Choosing N-representability conditions beyond P, Q and G: 6 electrons in 7 orbitals of V(CO)₂⁺

V(CO)₂⁺, linear at the metal. It lies along z. Bond lengths in Å: V–C4 1.92. We keep 6 electrons in 7 localized ROHF/def2-SVP orbitals of the triplet, and freeze the other 44. Filled in the mean field: 1 = σ(V–C4), 2 = sd(V). Half filled: 3 = dyz(V), 4 = dxz(V). Empty: 5 = dxy(V), 6 = dx²−y²(V), 7 = sd′(V).

H = Σ h_pq E_pq + ½ Σ (pq|rs)(E_pq E_rs − δ_qr E_ps), where E_pq = a_p†a_q + b_p†b_q, and a and b annihilate up and down electrons. Our bounds are for this finite model, defined by these rounded integrals, with h_pq = h_qp, (pq|rs) = (qp|rs) = (rs|pq) and all others zero. All energies are in millihartree.
h11 = −2859, h22 = −2584, h33 = −2956, h44 = −2956, h55 = −2926, h66 = −2926, h77 = −2033, h12 = 188, h17 = 13, h27 = 546
(11|11) = 647, (11|22) = 308, (11|33) = 344, (11|44) = 344, (11|55) = 321, (11|66) = 321, (11|77) = 320, (22|22) = 456, (22|33) = 511, (22|44) = 511, (22|55) = 514, (22|66) = 514, (22|77) = 380, (33|33) = 656, (33|44) = 608, (33|55) = 619, (33|66) = 619, (33|77) = 433, (44|44) = 656, (44|55) = 619, (44|66) = 619, (44|77) = 433, (55|55) = 685, (55|66) = 656, (55|77) = 427, (66|66) = 685, (66|77) = 427, (77|77) = 346
(12|12) = 10, (13|13) = 10, (14|14) = 10, (15|15) = 1, (16|16) = 1, (17|17) = 40, (23|23) = 12, (24|24) = 12, (25|25) = 27, (26|26) = 27, (27|27) = 86, (34|34) = 24, (35|35) = 25, (36|36) = 25, (37|37) = 10, (45|45) = 25, (46|46) = 25, (47|47) = 10, (56|56) = 14, (57|57) = 13, (67|67) = 13
(11|12) = −43, (11|17) = −97, (11|27) = −40, (22|12) = −25, (22|17) = 24, (22|27) = −127, (33|12) = −35, (33|16) = −1, (33|17) = 29, (33|26) = −12, (33|27) = −170, (33|67) = 6, (44|12) = −35, (44|16) = 1, (44|17) = 29, (44|26) = 12, (44|27) = −170, (44|67) = −6, (55|12) = −27, (55|17) = 32, (55|27) = −161, (66|12) = −27, (66|17) = 32, (66|27) = −161, (77|12) = −25, (77|17) = 2, (77|27) = −99
(12|17) = 6, (12|27) = 17, (13|23) = −1, (13|36) = −5, (13|37) = 4, (13|45) = 5, (14|24) = −1, (14|35) = 5, (14|46) = 5, (14|47) = 4, (15|25) = 1, (15|34) = 1, (15|57) = 2, (16|26) = 1, (16|67) = 2, (17|27) = −17, (23|36) = 3, (23|37) = −7, (23|45) = −3, (24|35) = −3, (24|46) = −3, (24|47) = −7, (25|34) = 12, (25|57) = −10, (26|67) = −10, (34|57) = −6, (35|46) = 11, (35|47) = 6, (36|37) = −6, (36|45) = −11, (37|45) = 6, (46|47) = 6

How cheaply can we bound the energy E of the lowest triplet to within 0.7? The variational 2-RDM (two-electron reduced density matrix) lower bound, or bootstrap, is a semidefinite program. Its unknowns are the one- and two-body moments (expectation values), and it minimizes ⟨H⟩ under conditions that the true state meets. The moments that it finds, the minimizer, need not be those of any state. They can be taken real, and averaged over spin rotations and the changes of orbitals' signs that leave H unchanged. For an open shell, averaging over rotations makes the program smaller but the bound weaker. We start with the sum rules ⟨N⟩ = 6, ⟨E_pq N⟩ = 6⟨E_pq⟩ and ⟨S²⟩ = 2, and with ⟨O†O⟩ ≥ 0 for every O that removes two electrons (the P condition), adds two (Q) or moves one (G). At each step we try further conditions, going on to larger ones, up to a limit, if none gains much. We shortlist them by their results, and from that list keep the cheapest that meets the target, or else the cheapest that gains at least two thirds as much as the best.

For orbital 1, say, n1 = E11, m1 = 2 − n1, q1 = n1 − 1, S1 is its spin, and z1, s1 and d1 project on zero, single and double occupation. A configuration lists the number of electrons in each orbital. The upper bound comes from a trial state, here an equal mixture of the two degenerate lowest triplet eigenvectors, at −10581.91. Its main configurations, with their weights rounded down, are 2111100 48.3%, 2111010 48.3%, 2011101 1.0%, 2011011 1.0%, 1211100 0.16%, 1211010 0.16%. Numbers are computed in floating point unless they are called proved. Proved bounds are rounded outwards. Unproved energies and gains can be off by 1 in their last digit, as we round them so that they add up. Working uses the printed numbers, an expectation value given without working uses the unrounded moments, and a 0 may be a small number rounded.

Step 1. P, Q and G give −10604.31, which leaves a gap of 22.40. We show a few of the moments, rounded, in units of 10⁻³. We mostly pick ones that differ a lot from the trial state's, or that a test below depends on.
moment | meaning | trial state | minimizer
n5 | electrons in dxy(V) | 503 | 571
n6 | electrons in dx²−y²(V) | 503 | 571
s3 | dyz(V) singly occupied | 993 | 837
s4 | dxz(V) singly occupied | 993 | 837
q3q4 | excess electrons in dyz(V) times excess electrons in dxz(V) | −1 | −138
S3·S4 | spin correlation of dyz(V) and dxz(V) | 248 | 165
E53E64 | electrons from dyz(V) to dxy(V) and from dxz(V) to dx²−y²(V) | −25 | −175
Against the trial state, the minimizer changes the terms of H that move no electrons by +5.8. Among the others, it saves most on moving an electron from sd(V) to dx²−y²(V) (−9.7), then two electrons from dyz(V) and dxz(V) to dxy(V) and dx²−y²(V) (−6.6), then two electrons from sd(V) and dyz(V) to dxz(V) and dxy(V) (−4.9).

Erdahl's T1 condition is ⟨O†O + OO†⟩ ≥ 0 for any sum O of products of three annihilators. The three-body terms cancel. T2 is like T1, but for products of a creator followed by two annihilators. The negative eigenvalues of the whole T1 matrix, over spin orbitals, add up to −929 in those units, with most weight on products of the orbitals 234 (33%), 235 (6%), 236 (6%) and 245 (6%). Those of T2 add up to −5159, led by 2†34 (5%), 2†23 (5%), 2†24 (5%) and 3†34 (3%).

To find the numbered tests, we scan thousands of simple inequalities at the minimizer, and pick a few that it breaks, favouring short ones with a large estimated gain.

(1) X = n5 + n6 − 1, the electrons in dxy(V) and dx²−y²(V) less 1, takes integer values, so X² ≥ X.
⟨X⟩ = ⟨n5 + n6 − 1⟩ = 571 + 571 − 1000 = 142
⟨X²⟩ = ⟨1 − n5 − n6 + 2 d5 + 2 d6 + 2 n5n6⟩ = 1000 − 571 − 571 + 2(21) + 2(21) + 2(45) = 32
⟨½X(X − 1)⟩ = ½(32) − ½(142) = −55, which is impossible. The trial state gives 3.1.

(2) An odd number of electrons in sd(V), dyz(V) and dxz(V) leaves a net spin. With Y = q2 + q3 + q4 and T = S2 + S3 + S4, Y + 2Tz is odd, so its square is at least 1, and averaging over rotations gives 3Y² + 4T² ≥ 3.
⟨Y²⟩ = ⟨3 − s2 − s3 − s4 + 2 q2q3 + 2 q2q4 + 2 q3q4⟩ = 3000 − 960 − 837 − 837 + 2(−7) + 2(−7) + 2(−138) = 62
⟨T²⟩ = ⟨¾ s2 + ¾ s3 + ¾ s4 + 2 S2·S3 + 2 S2·S4 + 2 S3·S4⟩ = ¾(960) + ¾(837) + ¾(837) + 2(−485) + 2(−485) + 2(165) = 365.5
⟨3Y² + 4T² − 3⟩ = 3(62) + 4(365.5) − 3000 = −1352, which is impossible. The trial state gives 271. Mixing in 1352/1623 ≈ 83% of the trial state would repair it, so alone it can close at most that much of the gap.

T2′ extends T2 by letting each of its two squares add its own single annihilators, on any of the same orbitals, to O. Braces limit O to some orbitals. Three sets in braces give the orbitals for each of O's three factors. Doublet or quartet limits O to that spin. We can ask that a few orbitals have a positive reduced density matrix, with only the electron numbers and spins that the other orbitals can complete. Its higher moments are new unknowns, shared with any other condition on those orbitals.
A condition's cost is its number of Lagrange multipliers: one for an equation or inequality, and r(r + 1)/2 for each spin block with r rows, which makes 3724 for P, Q and G. Its least eigenvalue is that of its matrix at the current minimizer, in the moments' units, with a row for each distinct product of operators. Its gain is the rise in the bound when we add it and solve again. A density matrix has a row for each allowed state. Higher moments are chosen to make the least eigenvalue as large as possible, even where kept conditions share them.
To search for good orbitals for a type of condition, we estimate the gains of many choices, solve with up to three of the most promising, and list the best. Other candidates may just take the orbitals of a numbered test. In all we solve with 36 conditions, and list 12. From a long list like this one we also drop some at random, but never the best of all.
condition | cost | least eigenvalue | gain
(2) alone | 1 | – | 1.06
(1) alone | 1 | – | 0.60
density matrix of {2,7} | 15 | −0.40 | 0.11
(2) for every choice of orbitals | 35 | – | 1.30
quartet T2 on {2,4,5,7}†{2,4}{3,4} | 78 | −56 | 0.68
density matrix of {2,3,4} | 104 | −3.8 | 1.34
T1 on {2,3,4,7} | 220 | −62 | 1.19
T2′ on {2,3,6,7}†{4}{2,3,4} | 501 | −56 | 0.87
T2′ on {2,3,6} | 606 | −87 | 0.76
T1 on {2,3,4,5,6} | 875 | −68 | 2.51
density matrix of {3,4,5,6} | 878 | −2.5 | 4.33
T2′ on {2,3,5,6,7}†{2,3}{2,4} | 1248 | −73 | 1.82
We keep the density matrix of {3,4,5,6}, and the gap falls to 18.07.

Step 2. The unit is now 10⁻⁴.
moment | meaning | trial state | minimizer
d7 | sd′(V) doubly occupied | 6 | 52
s3 | dyz(V) singly occupied | 9930 | 8743
s4 | dxz(V) singly occupied | 9930 | 8743
m1n7 | holes in σ(V–C4) times electrons in sd′(V) | 30 | 126
S6·S7 | spin correlation of dx²−y²(V) and sd′(V) | −28 | −114

The negative eigenvalues of T1 add up to −6031, led by 234 (29%), 235 (9%), 236 (9%) and 245 (9%). Those of T2 add up to −30745, led by 2†23 (5%), 2†24 (5%), 3†24 (3%) and 4†23 (3%).

(3) W = 3 S6·S7 + 2 S5·S7 vanishes unless sd′(V) has an unpaired electron. If only orbital 6 has one too, W ≥ −9/4, and if only 5 has, W ≥ −3/2. If both have, W is 5/4 in the quartet and −5/4 ± ½√7 in the doublets. So, rounding down, W ≥ −(21/8) s7.
⟨(21/8) s7 + 3 S6·S7 + 2 S5·S7⟩ = (21/8)(117) + 3(−114) + 2(−114) ≈ −263, which is impossible. The trial state gives 437.

(4) The spin of sd′(V) can't pair fully with dyz(V), dxz(V), dxy(V) and dx²−y²(V) at once. They have spin j ≤ 2, and its product with a spin ½ is at least −(j + 1)/2. So S7·(S3 + S4 + S5 + S6) ≥ −(3/2) s7.
⟨(3/2) s7 + S3·S7 + S4·S7 + S5·S7 + S6·S7⟩ = (3/2)(117) + (−97) + (−97) + (−114) + (−114) = −246.5, which is impossible. The trial state gives 75. So alone it can close at most 246.5/321.5 ≈ 77% of the gap.

(5) An odd number of electrons in σ(V–C4), sd(V) and sd′(V) leaves a net spin. With Y = m1 − q2 − n7 and T = S1 + S2 + S7, Y + 2Tz is odd, so 3Y² + 4T² ≥ 3.
⟨Y²⟩ = ⟨1 + m1 + n7 + 2 z1 − s2 + 2 d7 − 2 m1q2 − 2 m1n7 + 2 q2n7⟩ = 10000 + 96 + 222 + 2(10) − 9209 + 2(52) − 2(43) − 2(126) + 2(−157) = 581
⟨T²⟩ = ⟨¾ s1 + ¾ s2 + ¾ s7 + 2 S1·S2 + 2 S1·S7 + 2 S2·S7⟩ = ¾(76) + ¾(9209) + ¾(117) + 2(−24) + 2(−1) + 2(−34) = 6933.5
⟨3Y² + 4T² − 3⟩ = 3(581) + 4(6933.5) − 30000 = −523, which is impossible. The trial state gives 21.8.

We solve with 22 conditions, and list 12.
condition | cost | least eigenvalue | gain
(4) alone | 1 | – | 0.94
(5) for every choice of orbitals | 35 | – | 0.76
density matrix of {1,2,7} | 104 | −2.4 | 1.11
density matrix of {5,6,7} | 104 | −3.5 | 0.38
density matrices of {1,2,7}, {2,3,6}, {2,5,7} and {2,6,7} | 416 | −54 | 2.63
quartet T2 on {2,7}†{2,4,5,6,7}{3,4,5,6,7} | 465 | −192 | 0.69
T1 on {2,3,4,5,6} | 875 | −476 | 2.31
density matrix of {2,3,6,7} | 878 | −14 | 1.83
T2 on {2,3,5,6}†{3,4}{2,3,4,5} | 1386 | −719 | 1.43
T1 on {2,3,4,5,6,7} | 2695 | −496 | 2.79
quartet T2 on {2,3,4,7}†{1,3,4,5,6,7}{2,3,4,5,6,7} | 3570 | −376 | 1.30
T1 on {3,4,7}{2,5,6,7}{1,2,3,4,5,6} | 3951 | −476 | 3.87
We keep the density matrices of {1,2,7}, {2,3,6}, {2,5,7} and {2,6,7}, and the gap falls to 15.44.

Step 3. The unit is now 10⁻³.
moment | meaning | trial state | minimizer
S2·S3 | spin correlation of sd(V) and dyz(V) | −482 | −345
S2·S6 | spin correlation of sd(V) and dx²−y²(V) | −17 | 56
S3·S4 | spin correlation of dyz(V) and dxz(V) | 248 | 99
S4·S5 | spin correlation of dxz(V) and dxy(V) | 71 | 104
E42E53 | electrons from sd(V) to dxz(V) and from dyz(V) to dxy(V) | 8 | 241

The negative eigenvalues of T2 add up to −3499, led by 2†34 (5%), 2†23 (5%), 2†24 (5%) and 3†24 (4%).

(6) Let T = S5 + S6, the spin of dxy(V) and dx²−y²(V), and R = S − T. They must couple to spin 1, so T·S = ½(S² + T² − R²) is 0 if T² = 0, and otherwise has these ranges: T² = ¾, −½ to 1; T² = 2, −1 to 2. So 4 T² − 3 T·S ≥ 0.
⟨T²⟩ = ⟨¾ s5 + ¾ s6 + 2 S5·S6⟩ = ¾(529) + ¾(443) + 2(3) = 735
⟨T·R⟩ = ⟨S1·S5 + S2·S5 + S3·S5 + S4·S5 + S5·S7 + S1·S6 + S2·S6 + S3·S6 + S4·S6 + S6·S7⟩ = 1 + (−10) + 93 + 104 + (−5) + 1 + 56 + 81 + 87 + (−3) = 405
With T·S = T² + T·R, ⟨4 T² − 3 T·S⟩ = ⟨T² − 3 T·R⟩ = 735 − 3(405) = −480, which is impossible. The trial state gives 15.3.

(7) While dx²−y²(V) holds one electron, the other orbitals have spin ½ or 3/2, to make 1 in all. Then S6·S = ½(S² + S6² − (S − S6)²) is 1 or −½. So S6·S ≤ s6.
⟨S6·S⟩ = ⟨¾ s6 + S1·S6 + S2·S6 + S3·S6 + S4·S6 + S5·S6 + S6·S7⟩ = ¾(443) + 1 + 56 + 81 + 87 + 3 + (−3) ≈ 557
⟨s6 − S6·S⟩ = 443 − 557 = −114, which is impossible. The trial state gives 2.4.

We solve with 9 conditions, and list 7.
condition | cost | least eigenvalue | gain
(6) alone | 1 | – | 0.81
(7) alone | 1 | – | 0.44
(7) for every choice of orbitals | 7 | – | 1.15
(6) for every choice of orbitals | 21 | – | 1.08
density matrices of {2,3,4,5} and {2,3,4,6} | 1756 | −3.1 | 8.01
quartet T2 on {2,3,4,5,6,7}†{2,3,4}{3,4,5,6,7} | 2628 | −63 | 1.00
T2′ on {2,3,4,5,6}†{2,3,5}{3,4,5} | 3705 | −131 | 5.40
We keep the density matrices of {2,3,4,5} and {2,3,4,6}, and the gap falls to 7.43.

Step 4. The unit is now 10⁻⁴.
moment | meaning | trial state | minimizer
S2·S3 | spin correlation of sd(V) and dyz(V) | −4817 | −2823
S2·S4 | spin correlation of sd(V) and dxz(V) | −4817 | −2823
S3·S7 | spin correlation of dyz(V) and sd′(V) | −99 | −186
S4·S7 | spin correlation of dxz(V) and sd′(V) | −99 | −186
E72² | a pair from sd(V) to sd′(V) | −18 | −352
Against the trial state, the minimizer changes the terms of H that move no electrons by +19.1. Among the others, it saves most on moving an electron from sd(V) to dx²−y²(V) (−5.6), then a pair from sd(V) to sd′(V) (−2.9), then two electrons from sd(V) and dyz(V) to dxz(V) and dxy(V) (−2.8).

The negative eigenvalues of T1 add up to −547, led by 137 (17%), 147 (17%), 345 (14%) and 233 (12%). Those of T2 add up to −4492, led by 7†37 (5%), 7†47 (5%), 7†56 (4%) and 7†27 (3%).

(8) The spin of sd′(V) can't pair fully with dyz(V) and dxz(V) at once. They have spin j ≤ 1. So S7·(S3 + S4) ≥ −s7.
⟨s7 + S3·S7 + S4·S7⟩ = 241 + (−186) + (−186) = −131, which is impossible. The trial state gives 20.9.

We solve with 12 conditions, and list 9.
condition | cost | least eigenvalue | gain
(8) alone | 1 | – | 0.56
density matrices of {2,3,7}, {3,4,7}, {3,6,7} and {4,6,7} | 416 | −6.3 | 0.99
T2′ on {2,4,5,6}†{4}{2,3,4,7} | 898 | −124 | 0.25
T2 on {3,4,5,6,7}†{4,7}{3,4,5,6} | 3480 | −35 | 0.28
quartet T2 on {1,2,4,5,6,7}†{3,4,7}{1,2,4,5,6,7} | 4095 | −42 | 0.39
all of T1 | 6958 | −153 | 0.78
quartet T2 | 10878 | −51 | 0.61
T2 on {2,3,4,5,6,7}†{2,3,4,5,6}{2,3,4,6,7} | 25005 | −381 | 1.99
all of T2′ | 74781 | −528 | 4.85
We keep all of T2′, and the gap falls to 2.58.

We stop here, as the conditions have grown too costly.

These four additions cost 77831, and fall short of the target. Leaving out each addition in turn would lose 2.34, 0.31, 0.94 and 4.85. For comparison, P, Q and G would leave 17.66 with all of T1 at a cost of 6958, or 5.41 with all of T2′ at a cost of 74781.

For the member of the multiplet with Sz = S, which S₊ annihilates, instead of the average over rotations, P, Q and G alone would cost 10675 and leave an energy gap of 7.77.

For the conditions that we kept, the Lagrange multipliers write H as a constant plus terms with nonnegative expectation values (a sum-of-squares certificate, too long to print). Rounding them and the trial state, checking in exact arithmetic and rounding the result outwards proves −10584.49 ≤ E ≤ −10581.90.
Evaluating the certificate in the trial state shows where the remaining gap is, rounded so as to add up: 0.02 in P, 0.03 in G, 0.17 in the density matrix of {3,4,5,6}, 0.12 in the density matrices of {1,2,7}, {2,3,6}, {2,5,7} and {2,6,7}, 0.41 in the density matrices of {2,3,4,5} and {2,3,4,6} and 1.83 in all of T2′. The other condition has under 0.01.